What an optimal P, Q and G certificate looks like

Example 1: ZnF₃⁻ (singlet), in 6-31G

ZnF₃⁻, trigonal planar at the metal. Its nuclei are fixed at these points, in Å:
Zn 0 0 0
F2 0 0 1.82
F3 1.576 0 −0.91
F4 −1.576 0 −0.91
We keep 34 electrons in 42 localized RHF/6-31G orbitals, and freeze 24 core electrons. Filled in Hartree–Fock: 1 = dxy(Zn), 2 = dyz(Zn), 3 = d(Zn), 4 = d′(Zn), 5 = dxz(Zn), 6 = s(F2), 7 = pz(F2), 8 = py(F2), 9 = px(F2), 10 = s(F3), 11 = p(F3), 12 = py(F3), 13 = p′(F3), 14 = s(F4), 15 = p(F4), 16 = py(F4), 17 = p′(F4). Empty: 18 = py(Zn), 19 = s(Zn), 20 = px(Zn), 21 = pz(Zn). Outer (empty, and beyond the valence shells): 22–30 = s, px, py, pz, dxy, dyz, dz², dxz, dx²−y² on Zn; 31–34 = s, px, py, pz on F2; 35–38 = s, px, py, pz on F3; 39–42 = s, px, py, pz on F4.

H is the Hamiltonian in these orbitals, defined by its integrals rounded to doubles, and E₀ is its lowest singlet energy, in this finite basis and not the continuum. Energies are in millihartree, measured from the Hartree–Fock energy, rounded to −2075.92617 hartree. Hartree–Fock means the solution that our iterations reach, which need not be the lowest. Bounds are proved, rounding errors included, and other numbers are only computed. The bounds are rounded outwards, and the windows between them come from the printed numbers. A solve can stop short of its optimum, usually by under 0.1 millihartree, so two solves of the same program can differ slightly.

A lower bound L comes from a semidefinite program that writes H − L as a sum of squares, plus terms that vanish at this electron number and spin. The P, Q and G conditions supply the squares O†O in which O is a sum of terms a_p a_q (P), of terms a†_p a†_q (Q), or of terms a†_p a_q and a constant (G).

An upper bound comes from a trial state, for which we try two or more choices of orbitals and starting point, suggested by a rough solve of a larger program that also has squares of cubic operators, and keep the most promising. Apart from the bound, we compute the state's second-order perturbation correction, from a random sample of its terms if there are too many to sum.

A selected-CI trial state of about 2 million determinants in localized orbitals gives E₀ ≤ −563.1, and second-order perturbation theory would lower its energy by 9.8. P, Q and G give E₀ ≥ −665.3, so the window between the bounds is 102.2 wide.

Each condition splits into blocks by the spin of O. Singlet P has the terms b(p,q) = (a_p↑ a_q↓ + a_q↑ a_p↓)/√2 and b(p,p) = a_p↑ a_p↓, and singlet Q has their adjoints. Singlet G has e(p,q) = (a†_p↑ a_q↑ + a†_p↓ a_q↓)/√2. For a triplet block we show one spin component, which carries the weight of all three. Every term of G has its Hartree–Fock mean subtracted. A block's weight is the sum of its squared coefficients, its rank counts its orthogonal squares that weigh over 1 millihartree, and its slack is the mean of its squares in the trial state. The slacks add up to the window, apart from rounding. A spin multiplet of squares counts once in the rank, and in full in the weight.
block | rank | weight | slack
singlet P | 261 | 11000 | 6.21
triplet P | 191 | 55000 | 15.45
singlet Q | 95 | 6700 | 5.78
triplet Q | 37 | 3500 | 2.05
singlet G | 398 | 76000 | 58.47
triplet G | 266 | 27000 | 14.15

Let Z be a block's Gram matrix, so that its squares sum to Σ Z_AB A†B over its terms A and B. A term's weight is Z_AA. Completing the square on A splits off Z_AA O†O, with O = Σ_B (Z_AB/Z_AA) B. The bound is tight only if O nearly annihilates the ground state. If Hartree–Fock dominates that state, O is built mostly of terms that annihilate Hartree–Fock, and uses the other terms X to cancel what correlation leaves. If X is nearly orthogonal to the rest of those, its best coefficient is about −Σ_B c_B ⟨X†B⟩/⟨X†X⟩, where the c_B are the coefficients of the terms that annihilate Hartree–Fock. Below, means are in the trial state, in thousandths.

Singlet P. Here are some of its heaviest terms.
term | orbitals | weight
b(34,34) | outer pz(F2) | 180
b(40,40) | outer px(F4) | 170
b(31,31) | outer s(F2) | 170
b(40,39) | outer px(F4) and outer s(F4) | 160
b(38,38) | outer pz(F3) | 160
b(30,30) | outer dx²−y²(Zn) | 160
b(29,29) | outer dxz(Zn) | 150
b(38,35) | outer pz(F3) and outer s(F3) | 150

Complete the square on b(34,34). The largest term of O that doesn't annihilate Hartree–Fock is X = b(7,7), for pz(F2), with ⟨X†X⟩ = 981. The largest that do are these.
term B | orbitals | coefficient | ⟨B†B⟩ | ⟨X†B⟩
b(34,34) | outer pz(F2) | 1.00 | 1.5 | −36
b(31,31) | outer s(F2) | 0.59 | 0.55 | −10
b(32,32) | outer px(F2) | 0.57 | 2.0 | −4
b(33,33) | outer py(F2) | 0.56 | 2.1 | −4
b(31,21) | outer s(F2) and pz(Zn) | 0.22 | 0.30 | −4
These suggest −(−1.00·36 − 0.59·10 − 0.57·4 − 0.56·4 − 0.22·4)/981 = 0.048 for the coefficient of X, and the certificate has 0.079.
With only the terms that annihilate Hartree–Fock, ⟨O†O⟩ would be 9.1. With all its terms it is 1.3.

Complete the square on b(30,30). The largest term of O that doesn't annihilate Hartree–Fock is X = b(3,3), for d(Zn), with ⟨X†X⟩ = 990. The largest that do are these.
term B | orbitals | coefficient | ⟨B†B⟩ | ⟨X†B⟩
b(30,30) | outer dx²−y²(Zn) | 1.00 | 0.83 | −21
b(26,26) | outer dxy(Zn) | 0.88 | 0.89 | −2
b(29,29) | outer dxz(Zn) | 0.51 | 0.82 | −3
b(27,27) | outer dyz(Zn) | 0.50 | 0.89 | −2
b(28,28) | outer dz²(Zn) | 0.42 | 0.81 | −10
These suggest −(−1.00·21 − 0.88·2 − 0.51·3 − 0.50·2 − 0.42·10)/990 = 0.030 for the coefficient of X, and the certificate has 0.060.
With only the terms that annihilate Hartree–Fock, ⟨O†O⟩ would be 5.0. With all its terms it is 3.2.

Triplet P. Here are some of its heaviest terms.
term | orbitals | weight
a29↑ a5↑ | outer dxz(Zn) and dxz(Zn) | 1800
a26↑ a1↑ | outer dxy(Zn) and dxy(Zn) | 1700
a28↑ a4↑ | outer dz²(Zn) and d′(Zn) | 1400
a30↑ a3↑ | outer dx²−y²(Zn) and d(Zn) | 1300
a32↑ a9↑ | outer px(F2) and px(F2) | 1100
a34↑ a7↑ | outer pz(F2) and pz(F2) | 1100
a42↑ a17↑ | outer pz(F4) and p′(F4) | 930
a39↑ a14↑ | outer s(F4) and s(F4) | 910

Complete the square on a29↑ a5↑. Its largest terms are these.
term B | orbitals | coefficient | ⟨B†B⟩
a29↑ a5↑ | outer dxz(Zn) and dxz(Zn) | 1.00 | 0.30
a27↑ a2↑ | outer dyz(Zn) and dyz(Zn) | 0.38 | 0.22
a26↑ a1↑ | outer dxy(Zn) and dxy(Zn) | 0.38 | 0.22
a30↑ a3↑ | outer dx²−y²(Zn) and d(Zn) | 0.31 | 1.2
a28↑ a4↑ | outer dz²(Zn) and d′(Zn) | 0.28 | 1.3
a28↑ a3↑ | outer dz²(Zn) and d(Zn) | 0.19 | 2.9
a30↑ a4↑ | outer dx²−y²(Zn) and d′(Zn) | −0.18 | 3.0
With only the terms that annihilate Hartree–Fock, ⟨O†O⟩ would be 0.14. With all its terms it is 0.14.

Complete the square on a42↑ a17↑. Its largest terms are these.
term B | orbitals | coefficient | ⟨B†B⟩
a42↑ a17↑ | outer pz(F4) and p′(F4) | 1.00 | 1.7
a39↑ a14↑ | outer s(F4) and s(F4) | −0.78 | 1.2
a41↑ a16↑ | outer py(F4) and py(F4) | −0.55 | 0.53
a40↑ a17↑ | outer px(F4) and p′(F4) | −0.38 | 4.0
a40↑ a15↑ | outer px(F4) and p(F4) | −0.38 | 1.9
a42↑ a15↑ | outer pz(F4) and p(F4) | −0.38 | 4.7
a39↑ a15↑ | outer s(F4) and p(F4) | 0.12 | 2.7
With only the terms that annihilate Hartree–Fock, ⟨O†O⟩ would be 0.26. With all its terms it is 0.28.

Singlet Q. Here are some of its heaviest terms.
term | orbitals | weight
b(14,14)† | s(F4) | 220
b(1,1)† | dxy(Zn) | 200
b(4,4)† | d′(Zn) | 190
b(3,3)† | d(Zn) | 190
b(15,15)† | p(F4) | 170
b(9,9)† | px(F2) | 170
b(8,8)† | py(F2) | 170
b(15,14)† | p(F4) and s(F4) | 160

Complete the square on b(14,14)†. The largest term of O that doesn't annihilate Hartree–Fock is X = b(41,41)†, for outer py(F4), with ⟨X†X⟩ = 988. The largest that do are these.
term B | orbitals | coefficient | ⟨B†B⟩ | ⟨X†B⟩
b(14,14)† | s(F4) | 1.00 | 0.88 | −9
b(15,15)† | p(F4) | 0.67 | 4.5 | −4
b(17,17)† | p′(F4) | 0.67 | 3.0 | −5
b(16,16)† | py(F4) | 0.67 | 3.2 | −43
b(15,14)† | p(F4) and s(F4) | −0.15 | 2.1 | 1
b(41,16)† | outer py(F4) and py(F4) | −0.10 | 11.0 | 3
These suggest −(−1.00·9 − 0.67·4 − 0.67·5 − 0.67·43 − 0.15·1 − 0.10·3)/988 = 0.045 for the coefficient of X, and the certificate has 0.060.
With only the terms that annihilate Hartree–Fock, ⟨O†O⟩ would be 11.9. With all its terms it is 2.5.

Triplet Q. Here are some of its heaviest terms.
term | orbitals | weight
a†5↑ a†4↑ | dxz(Zn) and d′(Zn) | 400
a†3↑ a†2↑ | d(Zn) and dyz(Zn) | 320
a†3↑ a†1↑ | d(Zn) and dxy(Zn) | 300
a†4↑ a†1↑ | d′(Zn) and dxy(Zn) | 140
a†5↑ a†2↑ | dxz(Zn) and dyz(Zn) | 130
a†5↑ a†1↑ | dxz(Zn) and dxy(Zn) | 120
a†2↑ a†1↑ | dyz(Zn) and dxy(Zn) | 110
a†4↑ a†2↑ | d′(Zn) and dyz(Zn) | 110

Complete the square on a†5↑ a†4↑. The largest term of O that doesn't annihilate Hartree–Fock is X = a†29↑ a†28↑, for outer dxz(Zn) and outer dz²(Zn), with ⟨X†X⟩ = 992. The largest that do are these.
term B | orbitals | coefficient | ⟨B†B⟩ | ⟨X†B⟩
a†5↑ a†4↑ | dxz(Zn) and d′(Zn) | 1.00 | 0.50 | −17
a†2↑ a†1↑ | dyz(Zn) and dxy(Zn) | −0.51 | 0.35 | 2
a†9↑ a†4↑ | px(F2) and d′(Zn) | −0.04 | 0.036 | 1
a†17↑ a†5↑ | p′(F4) and dxz(Zn) | 0.03 | 0.034 | −1
a†13↑ a†5↑ | p′(F3) and dxz(Zn) | −0.03 | 0.034 | 1
These suggest −(−1.00·17 − 0.51·2 − 0.04·1 − 0.03·1 − 0.03·1)/992 = 0.018 for the coefficient of X, and the certificate has 0.023.
With only the terms that annihilate Hartree–Fock, ⟨O†O⟩ would be 0.71. With all its terms it is 0.36.

Singlet G. Here are some of its heaviest terms.
term | orbitals | weight
e(5,29) | outer dxz(Zn) → dxz(Zn) | 1300
e(2,27) | outer dyz(Zn) → dyz(Zn) | 1200
e(4,28) | outer dz²(Zn) → d′(Zn) | 1000
e(3,30) | outer dx²−y²(Zn) → d(Zn) | 990
e(9,32) | outer px(F2) → px(F2) | 920
e(14,39) | outer s(F4) → s(F4) | 920
e(7,34) | outer pz(F2) → pz(F2) | 900
e(17,42) | outer pz(F4) → p′(F4) | 760

Complete the square on e(5,29). The largest term of O that doesn't annihilate Hartree–Fock is X = e(27,2), for dyz(Zn) → outer dyz(Zn), with ⟨X†X⟩ = 998. The largest that do are these.
term B | orbitals | coefficient | ⟨B†B⟩ | ⟨X†B⟩
e(5,29) | outer dxz(Zn) → dxz(Zn) | 1.00 | 7.0 | −38
e(4,28) | outer dz²(Zn) → d′(Zn) | 0.48 | 5.1 | −34
e(1,26) | outer dxy(Zn) → dxy(Zn) | 0.46 | 7.5 | −39
e(2,27) | outer dyz(Zn) → dyz(Zn) | 0.46 | 7.5 | −28
e(3,30) | outer dx²−y²(Zn) → d(Zn) | 0.36 | 5.3 | −34
e(4,30) | outer dx²−y²(Zn) → d′(Zn) | −0.29 | 2.1 | 17
e(5,5) | dxz(Zn) | −0.29 | 5.7 | 0
e(4,4) | d′(Zn) | −0.29 | 5.7 | 0
These suggest −(−1.00·38 − 0.48·34 − 0.46·39 − 0.46·28 − 0.36·34 − 0.29·17)/998 = 0.103 for the coefficient of X, and the certificate has 0.113.
With only the terms that annihilate Hartree–Fock, ⟨O†O⟩ would be 59.6. With all its terms it is 1.7.

Complete the square on e(2,27). The largest term of O that doesn't annihilate Hartree–Fock is X = e(27,2), for dyz(Zn) → outer dyz(Zn), with ⟨X†X⟩ = 998. The largest that do are these.
term B | orbitals | coefficient | ⟨B†B⟩ | ⟨X†B⟩
e(2,27) | outer dyz(Zn) → dyz(Zn) | 1.00 | 7.5 | −28
e(1,26) | outer dxy(Zn) → dxy(Zn) | 0.47 | 7.5 | −39
e(5,29) | outer dxz(Zn) → dxz(Zn) | 0.47 | 7.0 | −38
e(3,30) | outer dx²−y²(Zn) → d(Zn) | 0.44 | 5.3 | −34
e(4,28) | outer dz²(Zn) → d′(Zn) | 0.42 | 5.1 | −34
e(3,28) | outer dz²(Zn) → d(Zn) | 0.32 | 2.1 | −25
These suggest −(−1.00·28 − 0.47·39 − 0.47·38 − 0.44·34 − 0.42·34 − 0.32·25)/998 = 0.102 for the coefficient of X, and the certificate has 0.115.
With only the terms that annihilate Hartree–Fock, ⟨O†O⟩ would be 62.2. With all its terms it is 1.7.

Triplet G. Here are some of its heaviest terms.
term | orbitals | weight
a†5↓ a29↑ | outer dxz(Zn) → dxz(Zn) | 640
a†2↓ a27↑ | outer dyz(Zn) → dyz(Zn) | 630
a†4↓ a28↑ | outer dz²(Zn) → d′(Zn) | 530
a†3↓ a30↑ | outer dx²−y²(Zn) → d(Zn) | 490
a†10↓ a35↑ | outer s(F3) → s(F3) | 400
a†12↓ a37↑ | outer py(F3) → py(F3) | 350
a†9↓ a32↑ | outer px(F2) → px(F2) | 340
a†7↓ a34↑ | outer pz(F2) → pz(F2) | 320

Complete the square on a†5↓ a29↑. The largest term of O that doesn't annihilate Hartree–Fock is X = a†29↓ a5↑, for dxz(Zn) → outer dxz(Zn), with ⟨X†X⟩ = 992. The largest that do are these.
term B | orbitals | coefficient | ⟨B†B⟩ | ⟨X†B⟩
a†5↓ a29↑ | outer dxz(Zn) → dxz(Zn) | 1.00 | 0.89 | 27
a†4↓ a28↑ | outer dz²(Zn) → d′(Zn) | 0.66 | 0.77 | 2
a†1↓ a26↑ | outer dxy(Zn) → dxy(Zn) | 0.52 | 0.93 | 4
a†2↓ a27↑ | outer dyz(Zn) → dyz(Zn) | 0.51 | 0.93 | 4
a†4↓ a30↑ | outer dx²−y²(Zn) → d′(Zn) | −0.40 | 0.57 | −1
a†3↓ a30↑ | outer dx²−y²(Zn) → d(Zn) | 0.30 | 0.88 | 3
a†3↓ a28↑ | outer dz²(Zn) → d(Zn) | 0.20 | 0.61 | 2
a†1↓ a1↑ | dxy(Zn) | 0.07 | 3.6 | 0
These suggest −(1.00·27 + 0.66·2 + 0.52·4 + 0.51·4 + 0.40·1 + 0.30·3 + 0.20·2)/992 = −0.034 for the coefficient of X, and the certificate has −0.047.
With only the terms that annihilate Hartree–Fock, ⟨O†O⟩ would be 3.8. With all its terms it is 0.97.

Complete the square on a†12↓ a37↑. The largest term of O that doesn't annihilate Hartree–Fock is X = a†37↓ a12↑, for py(F3) → outer py(F3), with ⟨X†X⟩ = 986. The largest that do are these.
term B | orbitals | coefficient | ⟨B†B⟩ | ⟨X†B⟩
a†12↓ a37↑ | outer py(F3) → py(F3) | 1.00 | 2.6 | 43
a†10↓ a35↑ | outer s(F3) → s(F3) | 0.86 | 0.70 | 11
a†13↓ a38↑ | outer pz(F3) → p′(F3) | 0.66 | 2.2 | 7
a†11↓ a36↑ | outer px(F3) → p(F3) | 0.61 | 2.0 | 6
a†13↓ a36↑ | outer px(F3) → p′(F3) | 0.38 | 1.4 | 4
a†11↓ a38↑ | outer pz(F3) → p(F3) | −0.35 | 1.5 | −4
a†10↓ a20↑ | px(Zn) → s(F3) | 0.26 | 0.32 | 6
These suggest −(1.00·43 + 0.86·11 + 0.66·7 + 0.61·6 + 0.38·4 + 0.35·4 + 0.26·6)/986 = −0.066 for the coefficient of X, and the certificate has −0.090.
With only the terms that annihilate Hartree–Fock, ⟨O†O⟩ would be 16.9. With all its terms it is 1.7.

Example 2: NF at 2.05 Å (singlet), in def2-SVP

The definitions and methods carry over from above, with every symbol now referring to this example.

NF, with its nuclei 2.05 Å apart along z. We keep 12 electrons in 26 localized RHF/def2-SVP orbitals, and freeze 4 core electrons. Filled in Hartree–Fock: 1 = s(N), 2 = px(N), 3 = σ(N–F), 4 = s(F), 5 = px(F), 6 = py(F). Empty: 7 = py(N), 8 = σ*(N–F). Outer (empty, and beyond the valence shells): 9–17 = s, px, py, pz, dxy, dyz, dz², dxz, dx²−y² on N; 18–26 = s, px, py, pz, dxy, dyz, dz², dxz, dx²−y² on F.

Energies are in millihartree, measured from the Hartree–Fock energy, rounded to −153.38095 hartree.

A selected-CI trial state of about 2 million determinants in localized orbitals gives E₀ ≤ −414.3, and second-order perturbation theory would lower its energy by 0.31. P, Q and G give E₀ ≥ −529.0, so the window between the bounds is 114.7 wide.

block | rank | weight | slack
singlet P | 190 | 30000 | 19.31
triplet P | 148 | 85000 | 15.21
singlet Q | 15 | 2500 | 8.05
triplet Q | 9 | 490 | 2.19
singlet G | 119 | 52000 | 46.42
triplet G | 71 | 25000 | 23.41

Singlet P. Here are some of its heaviest terms.
term | orbitals | weight
b(22,22) | outer dxy(F) | 620
b(23,23) | outer dyz(F) | 530
b(24,24) | outer dz²(F) | 530
b(24,22) | outer dz²(F) and outer dxy(F) | 510
b(16,1) | outer dxz(N) and s(N) | 500
b(13,1) | outer dxy(N) and s(N) | 490
b(15,15) | outer dz²(N) | 410
b(23,22) | outer dyz(F) and outer dxy(F) | 390

Complete the square on b(22,22). The largest term of O that doesn't annihilate Hartree–Fock is X = b(4,4), for s(F), with ⟨X†X⟩ = 982. The largest that do are these.
term B | orbitals | coefficient | ⟨B†B⟩ | ⟨X†B⟩
b(22,22) | outer dxy(F) | 1.00 | 0.60 | −9
b(26,26) | outer dx²−y²(F) | 1.00 | 0.60 | −9
b(23,23) | outer dyz(F) | 0.30 | 0.42 | −10
b(25,25) | outer dxz(F) | 0.30 | 0.42 | −10
b(24,4) | outer dz²(F) and s(F) | −0.10 | 0.95 | 2
These suggest −(−1.00·9 − 1.00·9 − 0.30·10 − 0.30·10 − 0.10·2)/982 = 0.025 for the coefficient of X, and the certificate has 0.092.
With only the terms that annihilate Hartree–Fock, ⟨O†O⟩ would be 4.5. With all its terms it is 4.9.

Complete the square on b(24,22). The largest term of O that doesn't annihilate Hartree–Fock is X = b(6,5), for py(F) and px(F), with ⟨X†X⟩ = 935. The largest that do are these.
term B | orbitals | coefficient | ⟨B†B⟩ | ⟨X†B⟩
b(24,22) | outer dz²(F) and outer dxy(F) | 1.00 | 0.27 | 16
b(25,23) | outer dxz(F) and outer dyz(F) | −0.84 | 0.20 | −14
b(22,4) | outer dxy(F) and s(F) | −0.15 | 1.4 | 0
b(20,19) | outer py(F) and outer px(F) | −0.08 | 1.7 | −39
b(22,8) | outer dxy(F) and σ*(N–F) | 0.06 | 0.24 | 3
b(22,18) | outer dxy(F) and outer s(F) | 0.04 | 0.055 | 7
These suggest −(1.00·16 + 0.84·14 + 0.08·39 + 0.06·3 + 0.04·7)/935 = −0.034 for the coefficient of X, and the certificate has −0.050.
With only the terms that annihilate Hartree–Fock, ⟨O†O⟩ would be 1.1. With all its terms it is 0.31.

Triplet P. Here are some of its heaviest terms.
term | orbitals | weight
a26↑ a22↑ | outer dx²−y²(F) and outer dxy(F) | 2000
a25↑ a5↑ | outer dxz(F) and px(F) | 1900
a23↑ a6↑ | outer dyz(F) and py(F) | 1900
a22↑ a5↑ | outer dxy(F) and px(F) | 1900
a26↑ a6↑ | outer dx²−y²(F) and py(F) | 1900
a24↑ a3↑ | outer dz²(F) and σ(N–F) | 1500
a24↑ a5↑ | outer dz²(F) and px(F) | 1400
a23↑ a3↑ | outer dyz(F) and σ(N–F) | 1300

Complete the square on a26↑ a22↑. The largest term of O that doesn't annihilate Hartree–Fock is X = a6↑ a5↑, for py(F) and px(F), with ⟨X†X⟩ = 934. The largest that do are these.
term B | orbitals | coefficient | ⟨B†B⟩ | ⟨X†B⟩
a26↑ a22↑ | outer dx²−y²(F) and outer dxy(F) | 1.00 | 0.31 | 17
a25↑ a23↑ | outer dxz(F) and outer dyz(F) | 0.46 | 0.074 | 8
a20↑ a19↑ | outer py(F) and outer px(F) | −0.07 | 0.71 | −24
These suggest −(1.00·17 + 0.46·8 + 0.07·24)/934 = −0.024 for the coefficient of X, and the certificate has −0.027.
With only the terms that annihilate Hartree–Fock, ⟨O†O⟩ would be 0.55. With all its terms it is 0.01.

Complete the square on a23↑ a6↑. Its largest terms are these.
term B | orbitals | coefficient | ⟨B†B⟩
a23↑ a6↑ | outer dyz(F) and py(F) | 1.00 | 0.53
a26↑ a3↑ | outer dx²−y²(F) and σ(N–F) | 0.48 | 1.3
a24↑ a3↑ | outer dz²(F) and σ(N–F) | 0.44 | 0.58
a26↑ a8↑ | outer dx²−y²(F) and σ*(N–F) | −0.21 | 0.25
a24↑ a8↑ | outer dz²(F) and σ*(N–F) | −0.19 | 0.19
a25↑ a5↑ | outer dxz(F) and px(F) | −0.16 | 0.52
a18↑ a3↑ | outer s(F) and σ(N–F) | 0.11 | 3.4
With only the terms that annihilate Hartree–Fock, ⟨O†O⟩ would be 0.34. With all its terms it is 0.32.

Singlet Q. Here are some of its heaviest terms.
term | orbitals | weight
b(4,4)† | s(F) | 270
b(5,4)† | px(F) and s(F) | 250
b(5,5)† | px(F) | 240
b(6,6)† | py(F) | 240
b(6,5)† | py(F) and px(F) | 200
b(1,1)† | s(N) | 180
b(4,3)† | s(F) and σ(N–F) | 160
b(5,3)† | px(F) and σ(N–F) | 140

Complete the square on b(4,4)†. The largest term of O that doesn't annihilate Hartree–Fock is X = b(8,8)†, for σ*(N–F), with ⟨X†X⟩ = 806. The largest that do are these.
term B | orbitals | coefficient | ⟨B†B⟩ | ⟨X†B⟩
b(4,4)† | s(F) | 1.00 | 1.8 | −13
b(5,5)† | px(F) | 0.30 | 4.3 | −9
b(6,6)† | py(F) | 0.30 | 4.4 | −11
b(3,3)† | σ(N–F) | 0.19 | 111.9 | −268
b(8,3)† | σ*(N–F) and σ(N–F) | −0.18 | 65.7 | −99
b(18,4)† | outer s(F) and s(F) | −0.14 | 11.0 | −1
b(8,4)† | σ*(N–F) and s(F) | 0.05 | 8.2 | 29
b(4,3)† | s(F) and σ(N–F) | −0.05 | 6.8 | 46
These suggest −(−1.00·13 − 0.30·9 − 0.30·11 − 0.19·268 + 0.18·99 + 0.14·1 + 0.05·29 − 0.05·46)/806 = 0.066 for the coefficient of X, and the certificate has 0.088.
With only the terms that annihilate Hartree–Fock, ⟨O†O⟩ would be 9.1. With all its terms it is 5.4.

Triplet Q. Here are some of its heaviest terms.
term | orbitals | weight
a†6↑ a†5↑ | py(F) and px(F) | 140
a†5↑ a†3↑ | px(F) and σ(N–F) | 83
a†6↑ a†3↑ | py(F) and σ(N–F) | 82
a†8↑ a†3↑ | σ*(N–F) and σ(N–F) | 78
a†5↑ a†2↑ | px(F) and px(N) | 19
a†7↑ a†6↑ | py(N) and py(F) | 19

Complete the square on a†6↑ a†5↑. The largest term of O that doesn't annihilate Hartree–Fock is X = a†20↑ a†19↑, for outer py(F) and outer px(F), with ⟨X†X⟩ = 986. The largest that do are these.
term B | orbitals | coefficient | ⟨B†B⟩ | ⟨X†B⟩
a†6↑ a†5↑ | py(F) and px(F) | 1.00 | 1.6 | −24
a†7↑ a†5↑ | py(N) and px(F) | −0.09 | 6.3 | 0
a†7↑ a†2↑ | py(N) and px(N) | 0.03 | 13.7 | 0
These suggest −(−1.00·24)/986 = 0.024 for the coefficient of X, and the certificate has 0.020.
With only the terms that annihilate Hartree–Fock, ⟨O†O⟩ would be 1.8. With all its terms it is 0.91.

Singlet G. Here are some of its heaviest terms.
term | orbitals | weight
e(5,25) | outer dxz(F) → px(F) | 1000
e(6,23) | outer dyz(F) → py(F) | 1000
e(5,26) | outer dx²−y²(F) → px(F) | 990
e(6,26) | outer dx²−y²(F) → py(F) | 990
e(5,19) | outer px(F) → px(F) | 870
e(6,20) | outer py(F) → py(F) | 860
e(4,18) | outer s(F) → s(F) | 820
e(3,24) | outer dz²(F) → σ(N–F) | 780

Complete the square on e(5,25). The largest term of O that doesn't annihilate Hartree–Fock is X = e(8,4), for s(F) → σ*(N–F), with ⟨X†X⟩ = 839. The largest that do are these.
term B | orbitals | coefficient | ⟨B†B⟩ | ⟨X†B⟩
e(5,25) | outer dxz(F) → px(F) | 1.00 | 1.8 | −19
e(3,24) | outer dz²(F) → σ(N–F) | −0.78 | 1.8 | 25
e(6,23) | outer dyz(F) → py(F) | 0.70 | 1.8 | −20
e(8,24) | outer dz²(F) → σ*(N–F) | 0.40 | 1.9 | 4
e(4,3) | σ(N–F) → s(F) | −0.31 | 11.5 | 2
e(4,21) | outer pz(F) → s(F) | −0.27 | 0.51 | 6
e(18,21) | outer pz(F) → outer s(F) | 0.25 | 5.5 | 0
e(3,26) | outer dx²−y²(F) → σ(N–F) | 0.22 | 0.31 | 0
These suggest −(−1.00·19 − 0.78·25 − 0.70·20 + 0.40·4 − 0.31·2 − 0.27·6)/839 = 0.063 for the coefficient of X, and the certificate has 0.079.
With only the terms that annihilate Hartree–Fock, ⟨O†O⟩ would be 12.8. With all its terms it is 1.2.

Complete the square on e(4,18). The largest term of O that doesn't annihilate Hartree–Fock is X = e(8,3), for σ(N–F) → σ*(N–F), with ⟨X†X⟩ = 857. The largest that do are these.
term B | orbitals | coefficient | ⟨B†B⟩ | ⟨X†B⟩
e(4,18) | outer s(F) → s(F) | 1.00 | 5.5 | −24
e(5,19) | outer px(F) → px(F) | 0.59 | 10.5 | −34
e(6,20) | outer py(F) → py(F) | 0.59 | 10.5 | −34
e(3,21) | outer pz(F) → σ(N–F) | −0.48 | 7.3 | 24
e(8,21) | outer pz(F) → σ*(N–F) | 0.31 | 6.4 | 34
These suggest −(−1.00·24 − 0.59·34 − 0.59·34 − 0.48·24 + 0.31·34)/857 = 0.076 for the coefficient of X, and the certificate has 0.146.
With only the terms that annihilate Hartree–Fock, ⟨O†O⟩ would be 67.0. With all its terms it is 1.9.

Triplet G. Here are some of its heaviest terms.
term | orbitals | weight
a†1↓ a14↑ | outer dyz(N) → s(N) | 840
a†1↓ a13↑ | outer dxy(N) → s(N) | 830
a†1↓ a15↑ | outer dz²(N) → s(N) | 760
a†2↓ a17↑ | outer dx²−y²(N) → px(N) | 650
a†6↓ a23↑ | outer dyz(F) → py(F) | 590
a†3↓ a24↑ | outer dz²(F) → σ(N–F) | 570
a†6↓ a22↑ | outer dxy(F) → py(F) | 570
a†2↓ a16↑ | outer dxz(N) → px(N) | 540

Complete the square on a†1↓ a14↑. The largest term of O that doesn't annihilate Hartree–Fock is X = a†7↓ a3↑, for σ(N–F) → py(N), with ⟨X†X⟩ = 416. The largest that do are these.
term B | orbitals | coefficient | ⟨B†B⟩ | ⟨X†B⟩
a†1↓ a14↑ | outer dyz(N) → s(N) | 1.00 | 0.78 | 8
a†7↓ a12↑ | outer pz(N) → py(N) | −0.07 | 1.8 | −12
a†3↓ a11↑ | outer py(N) → σ(N–F) | −0.05 | 1.7 | 0
a†7↓ a8↑ | σ*(N–F) → py(N) | −0.05 | 76.6 | 21
a†7↓ a15↑ | outer dz²(N) → py(N) | −0.04 | 0.94 | −3
a†2↓ a13↑ | outer dxy(N) → px(N) | −0.04 | 0.76 | 1
a†8↓ a7↑ | py(N) → σ*(N–F) | −0.04 | 428.9 | 3
a†3↓ a7↑ | py(N) → σ(N–F) | −0.04 | 79.8 | 2
These suggest −(1.00·8 + 0.07·12 − 0.05·21 + 0.04·3 − 0.04·1 − 0.04·3 − 0.04·2)/416 = −0.018 for the coefficient of X, and the certificate has −0.035.
With only the terms that annihilate Hartree–Fock, ⟨O†O⟩ would be 0.48. With all its terms it is 0.63.

Complete the square on a†2↓ a16↑. The largest term of O that doesn't annihilate Hartree–Fock is X = a†8↓ a1↑, for s(N) → σ*(N–F), with ⟨X†X⟩ = 831. The largest that do are these.
term B | orbitals | coefficient | ⟨B†B⟩ | ⟨X†B⟩
a†2↓ a16↑ | outer dxz(N) → px(N) | 1.00 | 0.59 | 7
a†7↓ a14↑ | outer dyz(N) → py(N) | 0.44 | 0.59 | 7
a†8↓ a15↑ | outer dz²(N) → σ*(N–F) | 0.34 | 0.78 | 4
a†3↓ a15↑ | outer dz²(N) → σ(N–F) | 0.32 | 0.29 | 9
a†1↓ a12↑ | outer pz(N) → s(N) | −0.27 | 0.69 | −11
a†1↓ a8↑ | σ*(N–F) → s(N) | 0.26 | 9.0 | 49
a†8↓ a17↑ | outer dx²−y²(N) → σ*(N–F) | 0.26 | 0.73 | −2
These suggest −(1.00·7 + 0.44·7 + 0.34·4 + 0.32·9 + 0.27·11 + 0.26·49 − 0.26·2)/831 = −0.036 for the coefficient of X, and the certificate has −0.062.
With only the terms that annihilate Hartree–Fock, ⟨O†O⟩ would be 2.6. With all its terms it is 1.5.